The spin of five strongly repelling electrons on a seven-site cluster with 12 bonds

The seven sites have one orbital each, and the 12 bonds are 1–2–…–7, 1–4, 1–6, 2–5, 2–6, 3–5 and 3–6. The Hamiltonian is H = −t Σ hᵢⱼ + U Σ nᵢ↑nᵢ↓, where hᵢⱼ = Σσ (c†ᵢσ cⱼσ + h.c.) hops along a bond. Here t = −1, so energies are in units of |t|.

This finite Hubbard model holds five electrons, and E(S) is its lowest energy with total spin S. Which spin does the ground state have at large U, and from which U on can that be proved?

Each U that suffices for the proof is rounded up, as are bounds marked ≤. Ratios come from the printed numbers.

The one-electron levels are −2.47542, −1.37054, −1, 0, 0.31284, 0.74645 and 3.78667. The fully polarized state fills the lowest five, for an energy of −4.5331 at any U. Let T be the hopping, P project on states with no doubly occupied site, and Q = 1 − P. At U = ∞ only PTP is left.

S | multiplets in P | in Q | lowest of T | lowest of PTP
1/2 | 105 | 385 | −8.6919 | −4.939554
3/2 | 84 | 140 | −7.3214 | −4.954816
5/2 | 21 | 0 | −4.5331 | −4.533119

The quartet wins at U = ∞, and since that state feels no repulsion, its energy E* ≈ −4.954816 is an upper bound at every U. For another spin, let γ be the height of PTP above E*, and κ the depth of T below E*, so that Q(H − E*)Q ≥ U − κ. With B = QTP, the Schur complement shows that this spin lies above E* once U > κ + ‖B(PTP − E*)⁻¹B†‖, and more crudely once U > κ + ‖B‖²/γ. For S = 1/2 the crude value is about 3.7371 + 22.55/0.015262. Keeping all of QHQ gives the exact U at which the spin passes E*. Each value is rounded up and verified (0.1 s in all), and covers every larger U. S = 5/2 has no states in Q, and stays above E*.

S | κ | γ | ‖B‖² | U that suffices: crude | with the resolvent | with all of QHQ
1/2 | 3.7371 | 0.015262 | 22.55 | 1482 | 537 | 531

So the ground state is a quartet for every U ≥ 531. The crude test asks for 2.8 times that, and the resolvent for 1.01 times. The quartet's own energy is lower at finite U, and an upper bound found at one U holds for all smaller U. Using it in place of E* extends the proof a step at a time.

from U | E(3/2) ≤ | first other spin to reach it | proved down to U
531 | −4.9661 | 1/2 | 306
306 | −4.9744 | 1/2 | 233
233 | −4.9806 | 1/2 | 198
198 | −4.9851 | 1/2 | 178
178 | −4.9885 | 1/2 | 166
166 | −4.9909 | 1/2 | 158
158 | −4.9927 | 1/2 | 153

Together these prove S = 3/2 for all U ≥ 153, and one more step would gain under 3%. Uncertified values of E(S) − E*, for the spins that depend on U, are:

U | S = 1/2 | S = 3/2
10 | −0.767 | −0.536
20 | −0.387 | −0.286
50 | −0.147 | −0.118
100 | −0.066 | −0.060
200 | −0.025 | −0.030
500 | −0.001 | −0.012
1000 | 0.007 | −0.006

Other electron numbers N < 7 go the same way. Near ties at U = ∞ are left undecided.

N | E* | other S | κ | γ | ‖B‖² | U with the resolvent | with all of QHQ
2 | −4.1646 (S = 0) | 1 | −0.3186 | 0.3186 | 0.00 | 0 | 0
3 | −4.8996 (S = 1/2) | 3/2 | −0.0536 | 0.0536 | 0.00 | 0 | 0
4 | −5.3739 (S = 1) | 0 | 2.3180 | 0.1675 | 21.71 | 45.9 | 40.5
4 | the same | 2 | −0.5279 | 0.5279 | 0.00 | 0 | 0
6 | −3.787 (S = 2 or 3, within 0.01) | – | – | – | – | – | –